A one-dimensional mixture of two Bose gases and one Fermi gas with contact repulsion

Spinless particles fill an infinite line, with ħ = 1, total density 1 and pair potentials λc δ(x − x′). We bound the ground-state energy per particle, E, at λ = 0.05, 0.2, 0.5 and 5.

Species | Density | Mass | c with A | c with B | c with C
A (boson) | 0.2 | 1 | 2 | 2 | 2
B (boson) | 0.4 | 1 | 2 | 5 | 3
C (fermion) | 0.4 | 2 | 2 | 3 | –

Bounds on E and e(γ) are rounded outwards (lower ones down, upper ones up). Gaps come from the printed numbers.

A Lieb–Liniger gas of density n, inverse mass μ and coupling g has the energy density μn³e(γ)/2, with γ = g/(μn). Here e rises from γ at weak coupling to π²/3, and is enclosed from its integral equation, at the unrounded γ. The lowest state of any symmetry is bosonic, so this is a lower bound for any set of species that share μ and g. Split H into such pieces, where the μ's of those that hold a species add to at most its 1/mass, and the g's of those that hold a pair to at most its λc. The pieces' energies add to a lower bound. Like fermions never meet, so their coupling counts as ∞.

λ | Piece | n | μ | g | γ | e(γ) ≥ | Energy
0.05 | ABC | 1 | 0.074 | 0.1 | 1.35 | 0.8000 | 0.02960
0.05 | BC | 0.8 | 0.027 | 0.05 | 2.31 | 1.154 | 0.00798
0.05 | B | 0.4 | 0.899 | 0.1 | 0.278 | 0.2208 | 0.00635
0.05 | C | 0.4 | 0.399 | ∞ | ∞ | 3.289 | 0.04199
So E ≥ 0.0859.
0.2 | ABC | 1 | 0.29 | 0.4 | 1.38 | 0.8120 | 0.1177
0.2 | BC | 0.8 | 0.1 | 0.2 | 2.50 | 1.211 | 0.0310
0.2 | B | 0.4 | 0.61 | 0.4 | 1.64 | 0.9177 | 0.0179
0.2 | C | 0.4 | 0.11 | ∞ | ∞ | 3.289 | 0.0116
So E ≥ 0.178.
0.5 | ABC | 1 | 0.38 | 1 | 2.63 | 1.250 | 0.2375
0.5 | BC | 0.8 | 0.12 | 0.5 | 5.21 | 1.802 | 0.0554
0.5 | B | 0.4 | 0.5 | 1 | 5.00 | 1.768 | 0.0283
So E ≥ 0.321.
5 | ABC | 1 | 0.5 | 7.8 | 15.6 | 2.594 | 0.6485
5 | AB | 0.6 | 0.5 | 2.2 | 7.33 | 2.078 | 0.1122
So E ≥ 0.760. Unused coupling: AC 2.2, BB 15, BC 7.2.

From above, a group of species shares one Lieb–Liniger wavefunction, with μ averaged over its particles and g over its pairs. Groups that overlap are independent, and add the mean field λc n n′ for each two of their species. Separate domains divide the line; n is then the density inside one, and its energy is weighted by its share.

λ | Group | Domain (share) | n | μ | g | γ | e(γ) ≤ | Energy
0.05 | A | 1 (1) | 0.2 | 1 | 0.1 | 0.500 | 0.3660 | 0.00146
0.05 | B | 1 (1) | 0.4 | 1 | 0.25 | 0.625 | 0.4404 | 0.01409
0.05 | C | 1 (1) | 0.4 | 0.5 | ∞ | ∞ | 3.290 | 0.05264
Mean field adds 0.04000, so E ≤ 0.1082.
0.2 | AB | 1 (1) | 0.6 | 1 | 2/3 | 1.11 | 0.6925 | 0.0748
0.2 | C | 1 (1) | 0.4 | 0.5 | ∞ | ∞ | 3.290 | 0.0526
Mean field adds 0.1280, so E ≤ 0.256.
0.5 | AB | 1 (1) | 0.6 | 1 | 5/3 | 2.78 | 1.293 | 0.1396
0.5 | C | 1 (1) | 0.4 | 0.5 | ∞ | ∞ | 3.290 | 0.0526
Mean field adds 0.3200, so E ≤ 0.513.
5 | AB | 1 (0.63) | 20/21 | 1 | 50/3 | 17.5 | 2.657 | 0.7230
5 | C | 2 (0.37) | 40/37 | 0.5 | ∞ | ∞ | 3.290 | 0.3845
So E ≤ 1.108.

Method | λ = 0.05 | λ = 0.2 | λ = 0.5 | λ = 5
E ≥, pieces of one species (0.07 s per λ) | 0.0681 | 0.095 | 0.122 | 0.163
E ≥, pieces of up to two species (0.05 s) | 0.0830 | 0.160 | 0.273 | 0.540
E ≥, pieces of up to three species (0.06 s) | 0.0859 | 0.178 | 0.321 | 0.760
E ≤, all independent | 0.1082 | 0.256 | 0.523 | 4.164
E ≤, one group | 1.3160 | 1.316 | 1.316 | 1.316
E ≤, all apart | 0.2073 | 0.389 | 0.587 | 1.110
E ≤, best grouping | 0.1082 | 0.256 | 0.513 | 1.108
best gap/upper bound | 21% | 30% | 37% | 31%